Consistent marginals for the spin-(½, 1) compass–Heisenberg two-leg ladder with rhombic anisotropy

Each cell n ∈ ℤ has spins aₙ and bₙ of lengths ½ and 1 (ħ = 1), and

H = Σₙ [aₙ·aₙ₊₁ + bₙ·bₙ₊₁ + 2 (aˣₙaˣₙ₊₁ + bˣₙbˣₙ₊₁ + aᶻₙbᶻₙ) + 0.5 aₙ·bₙ − 0.5 [(bˣₙ)² − (bʸₙ)²]].

Bound the ground-state energy per cell, e, by requiring a cluster's density matrix to look translation invariant.

Gaps and percentages come from the printed, rounded numbers, unless stated otherwise.

On the consecutive sites b₁, a₂, b₂, a₃, b₃ (written b₁…b₃), sharing each term equally among its copies gives

K = a₂·a₃ + (1/2) (b₁·b₂ + b₂·b₃) + 2 aˣ₂aˣ₃ + bˣ₁bˣ₂ + bˣ₂bˣ₃ + (1/4) (a₂·b₂ + a₃·b₃) + aᶻ₂bᶻ₂ + aᶻ₃bᶻ₃ − (1/6) [(bˣ₁)² − (bʸ₁)² + (bˣ₂)² − (bʸ₂)² + (bˣ₃)² − (bʸ₃)²],

whose translates add up to H. The sectors of K begin at −4.835 for even parity of the number of steps down from all spins up and −4.8785 for odd. So e ≥ −4.8785 (bounds are verified and rounded outwards). Averaged over translations, the true state has the same reduced density matrix (marginal) on b₁a₂b₂ and b₂a₃b₃, and minimizing ⟨K⟩ under that condition raises the bound to −4.8011. To see what matters, each row below requires one more operator to have the same mean on all its copies in the cluster. Each was picked for its gain and simplicity, from up to 13 tried at that step.

operator | copies' means in the previous optimal density matrix | e ≥ | part of the full gain so far | lost if only this row is dropped (from unrounded values)
(bˣₙ)² | 0.969, 0.931, 0.940 | −4.8427 | 46% | 16%
aᶻₙbᶻₙ | −0.088, −0.135 | −4.8222 | 73% | 15%
bʸₙaʸₙ₊₁ | −0.016, 0.013 | −4.8181 | 78% | 15%
bᶻₙaᶻₙ₊₁ | 0.073, 0.094 | −4.8125 | 85% | 11%
(bˣₙ)² − (bʸₙ)² | 0.496, 0.465, 0.491 | −4.8091 | 90% | 6%
bˣₙaˣₙ₊₁(bˣₙ₊₁)² | 0.199, 0.195 | −4.8068 | 93% | 3%
aₙ·bₙ | −0.329, −0.316 | −4.8057 | 94% | 1%

The multipliers of these conditions add terms that cancel between translates. Rounded, they give the certificate

K′ = a₂·a₃ + 0.5 b₁·b₂ + 0.5 b₂·b₃ + 2 aˣ₂aˣ₃ + bˣ₁bˣ₂ + bˣ₂bˣ₃ + 0.1 a₂·b₂ + 0.4 a₃·b₃ + 2.2 aᶻ₂bᶻ₂ − 0.2 aᶻ₃bᶻ₃ − 0.4 [(bˣ₂)² − (bʸ₂)²] − 0.1 [(bˣ₃)² − (bʸ₃)²] + 0.6 (bˣ₁)² − 1.6 (bˣ₂)² + (bˣ₃)² − 0.7 bʸ₁aʸ₂ + 0.7 bʸ₂aʸ₃ − 0.6 bᶻ₁aᶻ₂ + 0.6 bᶻ₂aᶻ₃ + 0.9 bˣ₁aˣ₂(bˣ₂)² − 0.9 bˣ₂aˣ₃(bˣ₃)².

The sectors of K′ begin at −4.785 for even parity and −4.8061 for odd. So e ≥ −4.8061. The last row's −4.8057 uses the multipliers before rounding, and the full −4.8011 uses all the conditions, in separate certificates.

Matrix-product states of bond dimension χ give e ≤ −4.463 (χ = 2), −4.531 (χ = 4) and −4.533 (χ = 8 to 32). The best product state found has −4.255, so the correlation energy is about 0.278. The table's three lower bounds impose no condition, equal means for the terms of H, and equal marginals. The gap from the third to −4.533 is given relative to the correlation energy.

best cluster tried of each length | states | no condition | terms of H | marginals | gap | time
a₁…b₂ | 36 | −5.205 | −5.205 | −5.205 | 242% | 0.04 s
b₁…b₃ | 108 | −4.8785 | −4.836 | −4.8011 | 96% | 0.1 s
b₁…a₄ | 216 | −4.670 | −4.632 | −4.562 | 10% | 0.4 s
a₁…a₄ | 432 | −4.650 | −4.590 | −4.552 | 6.8% | 3 s

Hence −4.552 ≤ e ≤ −4.533. The lower bound comes from the marginals on a₁…a₄, by a separate certificate that is not printed. On a₁…a₄, operators outside H close 67% of the gap left at −4.590.

uncertified mean (a selection) | optimum on 5 spins | on 7 | trial state
aₙ·aₙ₊₁ | −0.676 | −0.371 | −0.345
bₙ·bₙ₊₁ | −1.244 | −1.174 | −1.145
aˣₙaˣₙ₊₁ | −0.234 | −0.216 | −0.222
bˣₙbˣₙ₊₁ | −0.914 | −0.928 | −0.941
aₙ·bₙ | −0.305 | −0.583 | −0.609
aᶻₙbᶻₙ | −0.096 | −0.095 | −0.087
(bˣₙ)² − (bʸₙ)² | 0.479 | 0.474 | 0.479
(bˣₙ)² | 0.951 | 0.960 | 0.967

The optimum has entropy 0.13 bits on b₁…b₃ but 2.04 on b₁a₂b₂, a drop that no translation-invariant state can have. On a₁…a₄ the drop is 0.56 bits.

With coefficient g on O = (bˣₙ)² − (bʸₙ)², equal marginals within b₁…a₄ and freshly optimized trial states with χ ≤ 16 give:

g | e ≥ | e ≤ | product state | gap | ⟨O⟩ at the optimum | in the trial state
−0.25 | −4.446 | −4.415 | −4.126 | 11% | 0.453 | 0.464
−0.5 | −4.562 | −4.533 | −4.255 | 10% | 0.472 | 0.479
−0.75 | −4.682 | −4.655 | −4.386 | 10% | 0.489 | 0.494
−1 | −4.806 | −4.780 | −4.520 | 10% | 0.505 | 0.508
−1.5 | −5.066 | −5.041 | −4.795 | 10% | 0.536 | 0.535